Exactly solvable pieces for the SU(3) Heisenberg model on the stacked honeycomb lattice, J = (1/3, 1)

SU(3) spins, each with three colours, sit on the infinite stacked honeycomb lattice (identical layers directly above each other). Its 3D cell has two sites (A1, A2), and A2(−1,0,0) is A2 shifted by (−1,0,0) cells. Each cell's five bonds form two symmetry classes:
class 1, J₁ = 1/3: A1–A2, A1–A2(−1,0,0), A1–A2(0,−1,0) (in a layer, making sheets)
class 2, J₂ = 1: A1–A1(0,0,1), A2–A2(0,0,1) (between layers, making chains)
H = Σ J Pᵢⱼ counts each bond once, and Pᵢⱼ swaps two sites' colours. Bound the ground-state energy per site, e.

Decimal bounds are rounded outwards (lower ones down, upper ones up). Gaps and percentages come from the printed numbers.

Let pₖ be the mean of ⟨P⟩ over class k. The classes have 3/2 and 1 bonds per site, so e = (1/2)p₁ + p₂. An operator inequality on a small piece, averaged over its symmetry copies, constrains p₁ and p₂ in any state. Minimizing e under such constraints gives a lower bound. A piece's sites are numbered as listed. The sum C of all swaps within a set equals Σ (column − row) over the boxes of its Young diagram, which has at most three rows, and subsets' diagrams combine by the Littlewood–Richardson rule. Diagrams are given by row lengths, in the order of the C terms.

Single bonds allow −1 ≤ p₁, p₂ ≤ 1, so e ≥ −3/2, with the optimum p = (−1, −1).

Stars.
(a) On the three-arm star {A1, A2, A1(0,0,1), A1(0,0,−1)}, P₁₂+P₁₃+P₁₄ = C(1…4) − C(2…4) has minimum −2, at [2,1,1] [2,1] (C = −2, 0), and next −1, at [3,1] [3] (C = 2, 3). Its bonds 1–2 (class 1) and 1–3, 1–4 (class 2) give p₁ + 2p₂ ≥ −2, which the last optimum's −3 violates.
By (a), e = (1/2)(p₁ + 2p₂) ≥ −1, now at p = (0, −1).

Complete multipartite pieces.
(b) On the square {A1, A2(0,0,1), A2, A1(0,0,1)} (opposite corners first), P₁₃+P₁₄+P₂₃+P₂₄ = C(1…4) − C(3,4) − C(1,2) has minimum −2, at [2,1,1] [2] [1,1] (C = −2, 1, −1) and [2,2] [2] [2] (C = 0, 1, 1), up to swapping like groups of sites, and next 0, for example at [2,1,1] [1,1] [1,1] (C = −2, −1, −1). Its bonds 1–3, 2–4 (class 1) and 1–4, 2–3 (class 2) give 2p₁ + 2p₂ ≥ −2, which the last optimum's −2 just meets.
They gain nothing, as p = (0, −1) still satisfies the one inequality kept for these pieces.

Trial states give upper bounds.
A group of n sites, antisymmetrized in n colours, has P = −1 inside. Between groups of n and m sites with s colours in common, ⟨P⟩ = s/(nm).
Colour {A1, A1(0,0,−1)} with 1,2, {A2} with 3, {A1(0,0,1)} with 3 and {A2(0,0,1), A2(0,0,2)} with 1,2, and repeat by (1,0,0), (0,1,0) and (0,0,3). Then p₁ = (6 × 0 + 3 × 1/2)/9 = 1/6 and p₂ = (2 × (−1) + 4 × 0)/6 = −1/3, so e ≤ −1/4 = −0.25.
Colour {A1, A1(0,0,1), A1(0,0,−1)} with 1,2,3 and {A2, A2(0,0,1), A2(0,0,−1)} with 1,2,3, and repeat by (1,0,0), (0,1,1) and (0,1,−2). Then p₁ = 1/3 and p₂ = (4 × (−1) + 2 × 1/3)/6 = −5/9, so e ≤ −7/18 < −0.3888.
Random colours have e = 1/2, and the second state gains 8/9 on that.

Each row keeps the pieces above it, except in the last column. Gaps run from the exact fractions above to the −7/18 of the second state, relative to that gain.
pieces added | inequalities kept for these pieces (the strongest for each left side) | e ≥ | gap | e ≥ from these and single bonds
single bonds | 4 | −1.5000 | 125% | −1.5000
stars | 7 | −1.0000 | 69% | −1.0000
complete multipartite pieces | 1 | −1.0000 | 69% | −1.0000
The last column also rests on:
  for complete multipartite pieces, e = (1/2)p₂ + (1/4)(2p₁ + 2p₂) ≥ −1/2 − 1/2 = −1
Of the inequalities kept in all rows together, six aren't printed above, as no bound in the table needs them.

So −1.0000 ≤ e ≤ −0.3888. With e ≤ −7/18, the inequalities above force p₂ ≤ 0.112.

Varying J₁ alone also uses:
  3p₁ + p₂ ≥ −2, from equal weights on the four-arm star {A1, A2, A1(0,0,1), A2(−1,0,0), A2(0,−1,0)}
  3p₁ + 2p₂ ≥ −2, from equal weights on the five-arm star {A1, A2, A1(0,0,1), A1(0,0,−1), A2(−1,0,0), A2(0,−1,0)}
The bound is then a broken line:
J₁ | optimal p | e ≥
0 to 1 | (0, −1) | −1
1 to 2 | (−2/3, 0) | −J₁